A ground-state bootstrap for a spin-½ chain with XIZ, ZIX, XYY, YYX and YY terms

Each site n ∈ ℤ has a spin ½, with Pauli matrices Xₙ, Yₙ, Zₙ, and

H = Σₙ [−XₙZₙ₊₂ − ZₙXₙ₊₂ + 2 (XₙYₙ₊₁Yₙ₊₂ + YₙYₙ₊₁Xₙ₊₂) + YₙYₙ₊₁].

Without a trial state, bound ⟨XₙZₙ₊₂⟩ and the energy per site, e, in every translation-invariant ground state.

Bounds are rounded outwards (lower ones down, upper ones up). Widths and percentages come from the printed bounds.

A ground state is stationary and no local operator A can lower its energy, so ⟨[H, A]⟩ = 0 and ⟨A†[H, A]⟩ ≥ 0. Here

[H, Xₙ] = 2i(−Yₙ₋₁Zₙ − ZₙYₙ₊₁ − Xₙ₋₂Yₙ − YₙXₙ₊₂ − 2Xₙ₋₂Yₙ₋₁Zₙ − 2Xₙ₋₁ZₙYₙ₊₁ − 2Yₙ₋₁ZₙXₙ₊₁ − 2ZₙYₙ₊₁Xₙ₊₂),
[H, Yₙ] = 2i(Xₙ₋₂Xₙ − Zₙ₋₂Zₙ + XₙXₙ₊₂ − ZₙZₙ₊₂ + 2Yₙ₋₂Yₙ₋₁Zₙ + 2ZₙYₙ₊₁Yₙ₊₂),
[H, Zₙ] = 2i(Yₙ₋₁Xₙ + XₙYₙ₊₁ + Zₙ₋₂Yₙ + YₙZₙ₊₂ + 2Xₙ₋₂Yₙ₋₁Xₙ − 2Yₙ₋₂Yₙ₋₁Yₙ + 2Xₙ₋₁XₙYₙ₊₁ + 2Yₙ₋₁XₙXₙ₊₁ + 2XₙYₙ₊₁Xₙ₊₂ − 2YₙYₙ₊₁Yₙ₊₂).

A semidefinite program over locally translation-invariant density matrices on four spins gives only ⟨XₙZₙ₊₂⟩ ≥ −1. Each line adds one equation, or the real part of one inequality, rescaled and with its strings translated to the origin. It was picked for its gain and brevity, from up to 12 violated ones tried at that step. Its value at the previous optimum and the program's new bound follow.
- A = Y₁Y₂: ⟨X₁Z₃ + Z₁X₃ − X₁Y₂Y₃ − Y₁Y₂X₃⟩ ≥ 0 (was −1.00), and still ⟨XₙZₙ₊₂⟩ ≥ −1.
- A = Y₁X₂: ⟨Z₁ + 2Z₁X₂ + 2X₁Z₃ − X₁X₂X₃ + X₁Y₂Y₃ + Y₁Z₂Y₃ + Z₁X₂Z₃ + Y₁Y₂X₄ − X₁X₃X₄ + Z₁Z₃X₄ − 2Y₁Y₂Z₃X₄ + 2Y₁Z₂Y₃X₄⟩ = 0 (was −4.00), and now ⟨XₙZₙ₊₂⟩ ≥ −0.768.
- A = Z₁Y₂: ⟨X₁ + 2X₁X₂ + 2X₁X₃ − 2Y₁Y₃ + X₁Z₂X₃ + Y₁X₂Y₃ + Y₁Y₂Z₃ − Z₁Z₂Z₃ + Z₁X₂X₄ − Z₁Z₂Z₄ + Z₁Y₃Y₄ + 2X₁Y₂X₃Y₄ − 2Y₁Y₂Y₃Y₄ + 2Z₁Z₂Y₃Y₄⟩ = 0 (was 1.35), and now ⟨XₙZₙ₊₂⟩ ≥ −0.742.
- A = X₁Y₂: ⟨Z₁ + 2X₁Z₂ + 2Z₁X₃ − X₁X₂X₃ + Y₁Y₂X₃ + Y₁Z₂Y₃ + Z₁X₂Z₃ − X₁X₂X₄ + X₁Z₂Z₄ + X₁Y₃Y₄ + 2X₁Y₂Z₃Y₄ − 2X₁Z₂Y₃Y₄⟩ = 0 (was 1.19), and now ⟨XₙZₙ₊₂⟩ ≥ −0.726.

Starting afresh from ⟨XₙZₙ₊₂⟩ ≤ 1:
- A = Y₁X₂: ⟨Z₁ + 2Z₁X₂ + 2X₁Z₃ − X₁X₂X₃ + X₁Y₂Y₃ + Y₁Z₂Y₃ + Z₁X₂Z₃ + Y₁Y₂X₄ − X₁X₃X₄ + Z₁Z₃X₄ − 2Y₁Y₂Z₃X₄ + 2Y₁Z₂Y₃X₄⟩ = 0 (was 2.00), and still ⟨XₙZₙ₊₂⟩ ≤ 1.
- A = Y₁Z₂: ⟨X₁ + 2X₁X₂ + 2X₁X₃ − 2Y₁Y₃ + X₁Z₂X₃ + Y₁X₂Y₃ + Z₁Y₂Y₃ − Z₁Z₂Z₃ + Y₁Y₂Z₄ + X₁X₃Z₄ − Z₁Z₃Z₄ + 2Y₁X₂Y₃X₄ − 2Y₁Y₂Y₃Y₄ + 2Y₁Y₂Z₃Z₄⟩ = 0 (was 2.00), and now ⟨XₙZₙ₊₂⟩ ≤ 0.948.
- A = X₁Y₂: ⟨Z₁ + 2X₁Z₂ + 2Z₁X₃ − X₁X₂X₃ + Y₁Y₂X₃ + Y₁Z₂Y₃ + Z₁X₂Z₃ − X₁X₂X₄ + X₁Z₂Z₄ + X₁Y₃Y₄ + 2X₁Y₂Z₃Y₄ − 2X₁Z₂Y₃Y₄⟩ = 0 (was 0.44), and now ⟨XₙZₙ₊₂⟩ ≤ 0.937.
- A = Z₁Y₂: ⟨X₁ + 2X₁X₂ + 2X₁X₃ − 2Y₁Y₃ + X₁Z₂X₃ + Y₁X₂Y₃ + Y₁Y₂Z₃ − Z₁Z₂Z₃ + Z₁X₂X₄ − Z₁Z₂Z₄ + Z₁Y₃Y₄ + 2X₁Y₂X₃Y₄ − 2Y₁Y₂Y₃Y₄ + 2Z₁Z₂Y₃Y₄⟩ = 0 (was 0.48), and now ⟨XₙZₙ₊₂⟩ ≤ 0.935.

Starting afresh from e ≤ 3.353:
- A = X₂ + 3iY₁Z₂: ⟨12X₁ + 10Y₁Y₂ − 14X₁Z₃ + 3Y₁Y₃ − 14Z₁X₃ + 20X₁Y₂Y₃ + 38Y₁Y₂X₃ + 6Y₁Y₃X₄⟩ ≤ −3 (was 50.75), and now e ≤ 0.755.
- A = Y₂ − 3X₁Y₂: ⟨18Y₁Y₂ − 29X₁Z₃ − 29Z₁X₃ + 6X₁X₂Z₃ + 56X₁Y₂Y₃ + 20Y₁Y₂X₃ + 6Z₁X₂X₃ + 6X₁X₂Z₄ + 6X₁Z₂X₄ − 12X₁X₂Y₃Y₄⟩ ≤ 0 (was 40.37), and now e ≤ 0.456.
- A = 2X₂ − iY₁Z₂: ⟨16X₁ − 10Y₁Y₂ + 7X₁Z₃ + 4Y₁Y₃ + 7Z₁X₃ − 20X₁Y₂Y₃ − 24Y₁Y₂X₃ + 8Y₁Y₃X₄⟩ ≥ −4 (was −16.53), and now e ≤ 0.319.

The state may be averaged over complex conjugation and over the Pauli strings that commute with H, which settles many equations. With the remaining ones that fit the window (for single strings A within it), and the inequalities of all A on k adjacent spins, the bounds are as follows. Widths are those of e, relative to the estimate |e| ≈ 2.73558 from the trial state below.

spins | k | equations | ⟨XₙZₙ₊₂⟩ | e | width / |e| | time
3 | 1 | 1 | −1 to 1 | −4.574 to 0.123 | 172% | 0.07 s
4 | 2 | 5 | −0.600 to 0.932 | −3.462 to −0.181 | 120% | 0.2 s
5 | 3 | 22 | −0.241 to 0.599 | −2.8278 to −1.051 | 65% | 2 s
6 | 3 | 92 | −0.177 to 0.541 | −2.820 to −1.072 | 64% | 28 s

A matrix-product state of bond dimension 32 has ⟨XₙZₙ₊₂⟩ = 0.2616 and proves e ≤ −2.73558. On five spins:

conditions | ⟨XₙZₙ₊₂⟩
equations only | −0.697 to 0.697
equations, k = 1 | −0.585 to 0.697
equations, k = 2 | −0.516 to 0.696
equations, k = 3 | −0.241 to 0.599
e ≤ −2.73558 only | 0.088 to 0.445
equations, k = 3, e ≤ −2.73558 | 0.134 to 0.370

The interval from commutators, of width 0.840, is 2.4 times wider than the one from the trial energy, of width 0.357. On five spins positivity alone gives e ≥ −2.8287, and commutators raise that to −2.8278, closing about 1% of its gap to −2.73558. Without a trial state, the best bounds are −0.177 ≤ ⟨XₙZₙ₊₂⟩ ≤ 0.541 and −2.820 ≤ e ≤ −1.072. They come from the first table's row for six spins. The programs' certificates are not printed.